Choosing moments to bound the energy of a C₁₀H₈ cation with one square and one hexagon in the Pariser–Parr–Pople model

The neutral parent is C₁₀H₈, with the SMILES C1=CC(c2ccccc2)=C1. Its 10 carbons, numbered in that order, have one π orbital each, and the 11 bonds are 1–2–…–9, 1–10, 3–10 and 4–9. The Hamiltonian is H = −Σ tᵢⱼhᵢⱼ + U Σ nᵢ↑nᵢ↓ + Σ Vᵢⱼ(nᵢ − 1)(nⱼ − 1), where hᵢⱼ = Σσ (c†ᵢσ cⱼσ + h.c.) hops along a bond. The hopping tᵢⱼ is 2.2 eV on 3–4, and 2.4 eV on the other bonds, with U = 11.26 eV. The geometry is idealized as flat, with bonds of 1.4 Å, regular rings and radial bonds from the rings; 2–3–4–5 is trans. The last sum has each pair of atoms once. At r Å apart, Vᵢⱼ is Ohno's form U/√(1 + (Ur/14.4)²) rounded to 0.01 eV, which at the shortest distances gives 7.59 eV at 1.40 Å, 6.11 eV at 1.98 Å and 5.25 eV at 2.425 Å.

E₀ is the lowest energy of this finite lattice model with nine π electrons. Which of 10 families of constraints raise a lower bound on it most cheaply?

Bounds are rounded outwards (lower ones down, upper ones up). Unless stated otherwise, gaps and percentages come from the printed numbers.

The Hückel levels are ±5.463, ±4.489, ±2.586, ±2.400 and 0 (twice) eV, so nine free electrons leave an open shell, with one in the two orbitals at 0 eV, at a total of −29.88 eV. With the interaction, the best determinant found gives E₀ ≤ −22.7814 eV, and a Lanczos vector of spin 1/2 over 52,920 determinants gives E₀ ≤ −23.8913 eV. Their difference, 1.1099 eV, serves as the correlation energy.

A ground state chosen with total Sᶻ = ½ makes the matrix ⟨A†B⟩ positive semidefinite for A, B in any list of operators, and has ⟨A†(Σnᵢ − 9)⟩ = ⟨A†(Sᶻ − ½)⟩ = 0, so the least ⟨H⟩ under these conditions is a lower bound. The first list has 1, cᵢσ, nᵢ, nᵢ↑nᵢ↓, cᵢ↑cᵢ↓, the spins Sᵢ and their adjoints. Averaging over the symmetry (2↔10, 5↔9, 6↔8) leaves 363 unknown moments, and the bound is −31.6209 eV. No state has the optimal moments found. They make atom 5 empty, single and double with probabilities p₀ = 0.044, p₁ = 0.956 and p₂ = 0.000, for which Cauchy–Schwarz limits √(⟨h₄₅⟩² + ⟨h₅₆⟩²) to √(8p₁)(√p₀ + √p₂) = 0.58, yet they have √(1.059² + 1.419²) = 1.77.

At atom 3 the equations of motion are
  [c₃↑, H] = −2.4c₂↑ − 2.2c₄↑ − 2.4c₁₀↑ + 11.26n₃↓c₃↑ + φc₃↑,
  [n₃↓c₃↑, H] = 11.26n₃↓c₃↑ + φn₃↓c₃↑ − 2.4(n₃↓c₂↑ − S⁻₃c₂↓ + c†₂↓c₃↑c₃↓) − 2.2(n₃↓c₄↑ − S⁻₃c₄↓ + c†₄↓c₃↑c₃↓) − 2.4(n₃↓c₁₀↑ − S⁻₃c₁₀↓ + c†₁₀↓c₃↑c₃↓),
where φ = 7.59(n₂ − 1) + 7.59(n₄ − 1) + 7.59(n₁₀ − 1) + 6.11(n₁ − 1) + … is the potential of the other atoms.
They suggest some of these 10 candidates, each taken together with adjoints, spin-rotated images and i ↔ j:
- Hubbard operators: nᵢ↓cᵢ↑ on the 10 atoms
- bond hops: c†ᵢσ cⱼσ′ on the 11 bonds
- bond pairs: cᵢσ cⱼσ′ on the 11 bonds
- spin-dressed electrons: Sᶻᵢcⱼ↑ + S⁻ᵢcⱼ↓ on the 11 bonds
- charge-dressed electrons: nᵢcⱼ↑ on the 11 bonds
- exchange operators: Sᵢ·Sⱼ on the 11 bonds
- spin-dressed Hubbard operators: Sᶻᵢ(nⱼ↓ − ½)cⱼ↑ + S⁻ᵢ(nⱼ↑ − ½)cⱼ↓ on the 11 bonds
- distant charge dressings: nᵢcₖ↑ on the 12 pairs i, k two bonds apart
- two-site density matrices: ρ ⪰ 0 on the 11 bonds
- three-site density matrices: ρ ⪰ 0 on the 14 connected triples

Each round tries every candidate left. The table gives the share of the remaining gap that it closes, and in brackets the moments that it adds. Of those that close at least 2% and a third of the round's largest share, the best per added moment is kept. A row ends when its family is kept, and too large means over 3500 moments. We stop after six rounds. Figures for sets whose bounds aren't printed use unrounded values.

candidate | round 1 | round 2 | round 3 | round 4 | round 5 | round 6
Hubbard operators | 37% (156) | 35% (120)
bond hops | 68% (693) | 58% (669) | 47% (669)
bond pairs | 21% (289) | 7% (265) | 0% (265) | 3% (209) | 3% (209) | 4% (209)
spin-dressed electrons | <0.1% (455) | 14% (419) | 8% (599) | 17% (534) | 32% (885)
charge-dressed electrons | 26% (436) | 8% (400) | 40% (580) | 21% (534)
exchange operators | 0% (165) | 0% (165) | 0% (165) | 1% (275) | 0.5% (275) | 0.2% (233)
spin-dressed Hubbard operators | <0.1% (492) | 6% (456) | 3% (599) | 1% (599) | 6% (997) | too large
distant charge dressings | 6% (490) | 1% (490) | 21% (620) | 19% (564) | 25% (888) | too large
two-site density matrices | 26% (36)
three-site density matrices | 54% (1287) | 38% (1251) | 27% (1209) | 29% (1033) | 33% (913) | 23% (769)

round | added | moments | largest block | seconds for the kept set | E₀ ≥ | gap/correlation energy
1 | two-site density matrices | 399 | 20 | 0.5 | −29.6276 | 517%
2 | Hubbard operators | 519 | 20 | 0.5 | −27.6465 | 338%
3 | bond hops | 1188 | 44 | 3.5 | −25.8965 | 181%
4 | charge-dressed electrons | 1722 | 44 | 5.3 | −25.4815 | 143%
5 | spin-dressed electrons | 2607 | 44 | 14 | −24.9804 | 98%
6 | three-site density matrices | 3376 | 44 | 29 | −24.7318 | 76%

The charge-dressed electrons work together with the Hubbard operators: they raise the bound by 0.479 eV in round 2, but by 1.519 eV in round 3. Once the two-site density matrices are in, the gain from charge-dressed electrons falls from 1.999 eV to 0.479 eV. Leaving one family out of the final set multiplies its gap by 1.00 (two-site density matrices), 1.29 (Hubbard operators), 1.85 (bond hops), 1.39 (charge-dressed electrons), 1.26 (spin-dressed electrons) and 1.30 (three-site density matrices).

Here are some uncertified moments of the optima found, beside the symmetry-averaged trial state's. Spin correlations are left out where the energy needn't fix them yet.

moment | round 1 | round 2 | round 6 | trial state
⟨n₁⟩ | 0.828 | 0.801 | 0.787 | 0.691
⟨n₂⟩ | 0.860 | 0.926 | 0.925 | 0.999
⟨n₃⟩ | 0.837 | 0.804 | 0.826 | 0.676
⟨n₄⟩ | 0.945 | 0.979 | 0.996 | 1.064
⟨n₅⟩ | 0.927 | 0.891 | 0.912 | 0.899
⟨n₁↑n₁↓⟩ | 0.054 | 0.089 | 0.079 | 0.069
⟨n₂↑n₂↓⟩ | 0.042 | 0.109 | 0.116 | 0.142
⟨n₃↑n₃↓⟩ | 0.022 | 0.119 | 0.121 | 0.092
⟨n₄↑n₄↓⟩ | 0.041 | 0.221 | 0.212 | 0.259
⟨n₅↑n₅↓⟩ | 0.053 | 0.140 | 0.145 | 0.155
⟨h₁₂⟩ | 1.044 | 1.076 | 1.026 | 1.070
⟨h₂₃⟩ | 0.930 | 0.849 | 0.870 | 0.812
⟨h₃₄⟩ | 1.009 | 1.094 | 0.978 | 1.078
⟨h₄₅⟩ | 1.103 | 1.052 | 1.070 | 1.028
⟨h₅₆⟩ | 1.375 | 1.378 | 1.329 | 1.372
⟨S₁·S₂⟩ | – | – | −0.159 | −0.174
⟨S₂·S₃⟩ | – | – | −0.107 | −0.084
⟨S₃·S₄⟩ | – | – | −0.147 | −0.128
⟨S₄·S₅⟩ | – | – | −0.161 | −0.130

The mean occupations per one-electron orbital, each rounded on its own, are:

level | round 1 | round 2 | round 6 | trial state
−5.463 | 1.996 | 1.987 | 1.976 | 1.977
−4.489 | 1.998 | 1.982 | 1.968 | 1.963
−2.586 | 1.959 | 1.900 | 1.833 | 1.898
−2.400 | 1.999 | 1.938 | 1.864 | 1.940
0.000 | 0.517 | 0.584 | 0.620 | 0.543
2.400 | 0.001 | 0.014 | 0.039 | 0.051
2.586 | 0.008 | 0.004 | 0.038 | 0.044
4.489 | 0.005 | 0.005 | 0.026 | 0.024
5.463 | 0.0004 | 0.002 | 0.015 | 0.016

With the multipliers checked in interval arithmetic, the families kept give −24.7318 ≤ E₀ ≤ −23.8913 eV.